Temple's bound with a proved gap for a C₈H₈ dication with one square in the Hubbard model

The neutral parent is C₈H₈, with the SMILES [CH2]C(=C)C1=CC=C1[CH2]. Its eight carbons, numbered in that order, have one π orbital each, and the eight bonds are 1–2–3, 4–5–6–7–8, 2–4 and 4–7. The Hamiltonian is H = −t Σ hᵢⱼ + U Σ nᵢ↑nᵢ↓, where hᵢⱼ = Σσ (c†ᵢσ cⱼσ + h.c.) hops along a bond. Here t = 1 and U = 1.5, so energies are in units of t.

With six π electrons and total spin 0, this finite lattice model has 1,176 multiplets, with energies E₀ ≤ E₁ ≤ …. We bound E₀ from both sides, using only products of the Hamiltonian with vectors.

Bounds are rounded outwards: lower ones (including Temple's ρ) down, and upper ones (the mean energies) up. Differences and percentages come from the printed numbers.

Temple's inequality says that a state with mean energy m and variance σ² gives E₀ ≥ m − σ²/(ρ − m), provided that m < ρ ≤ E₁. It follows from ⟨(H − E₀)(H − ρ)⟩ ≥ 0. A Ritz value for E₁ is an upper bound, so it can't serve as ρ. But the repulsion is positive, so no level Eⱼ falls as U grows, and at U = 0 all are known. The Hückel levels are ±2.3213, ±1.4789, ±0.6513 and 0 (twice). Listing their occupations from the lowest up, the free singlets begin:

level | occupations | energy
E₀ | 222 | −8.9030
E₁–E₂ | 2211, 22101 | −8.2517
E₃–E₆ | 221001, 22011, 2202, … | −7.6004
E₇–E₈ | 2121, 21201 | −7.4241
E₉–E₁₀ | 220101, 220011 | −6.9491
E₁₁–E₁₆ | 2210001, 212001, 2112, … | −6.7728

The free E₁ gives ρ = −8.252, but at U = 1.5 the best trial state has m = −7.324462, which is above it. So start from E₁₁ ≥ −6.773 and raise U in steps, with the start and the steps planned from the numerical low spectrum up to the final U. Eⱼ ≥ x means that at most j levels lie below x, so finding i of them in a window under x leaves at most j − i below the window, there and at all larger U. Residuals verify each value to 10⁻⁴ (0.02 s in all, without the planning).

U | known | eigenvalues found below that | conclusion
0.15 | E₁₁ ≥ −6.773 | −6.7895, −6.8044 | E₉ ≥ −6.805
0.5 | E₉ ≥ −6.805 | −6.8183, −6.8414, −6.8439, −6.8705, −6.9643, −7.0188 | E₃ ≥ −7.019
1.35 | E₃ ≥ −7.019 | −7.0385, −7.1309 | E₁ ≥ −7.131

So ρ = −7.131 is valid at U = 1.5, whereas such a chain from E₇ or E₉ is estimated to end near −7.58 or −7.31. The trial states are Lanczos vectors grown from the free ground singlet, which has Σ⟨nᵢ↑nᵢ↓⟩ = 2×0.040 + 4×0.250 + 2×0.090 = 1.260, and so m ≈ −8.9030 + 1.5×1.260. The tridiagonal matrix begins with −7.01, −1.81, 0.08, 2.39, 3.68 on its diagonal and 1.18, 2.47, 3.60, 4.11 beside it. Lehmann's bound is Temple's for the vector of the same Krylov space that makes it highest. Widths are shares of the 0.311 that m gains in all.

Lanczos steps | m ≥ E₀ | σ² | ρ − m | Temple | width | Lehmann | width
0 | −7.013 | 1.38 | −0.118 | no bound | – | no bound | –
1 | −7.2668 | 0.270 | 0.1358 | −9.26 | 641% | −9.02 | 564%
2 | −7.309 | 0.0857 | 0.178 | −7.80 | 158% | −7.67 | 116%
3 | −7.320 | 0.0243 | 0.189 | −7.45 | 42% | −7.413 | 30%
4 | −7.323 | 0.00635 | 0.192 | −7.357 | 11% | −7.348 | 8.0%
6 | −7.3242 | 0.00103 | 0.1932 | −7.3296 | 1.7% | −7.3273 | 1.0%
8 | −7.32442 | 0.000122 | 0.19342 | −7.32506 | 0.21% | −7.32483 | 0.13%
10 | −7.324452 | 0.000028 | 0.193452 | −7.32460 | 0.048% | −7.324527 | 0.024%
12 | −7.324462 | 0.000017 | 0.193462 | −7.324550 | 0.028% | −7.324490 | 0.0090%

Taking E₀ ≈ −7.324462, after two steps the upper bound is off by 0.015 and Temple's by 0.48. The inequality allows the admixed states to sit at ρ, 0.193 above E₀, while their typical excitation energy σ²/(m − E₀) is 0.0857/0.015 ≈ 5.7. The numerical E₁ ≈ −7.030 in place of ρ would narrow Temple's last bracket by a factor of 1.52. Temple's last bound is −7.324550, and Lehmann's best gives −7.324490 ≤ E₀ ≤ −7.324462. This singlet is nondegenerate, with the next at least 0.193462 higher.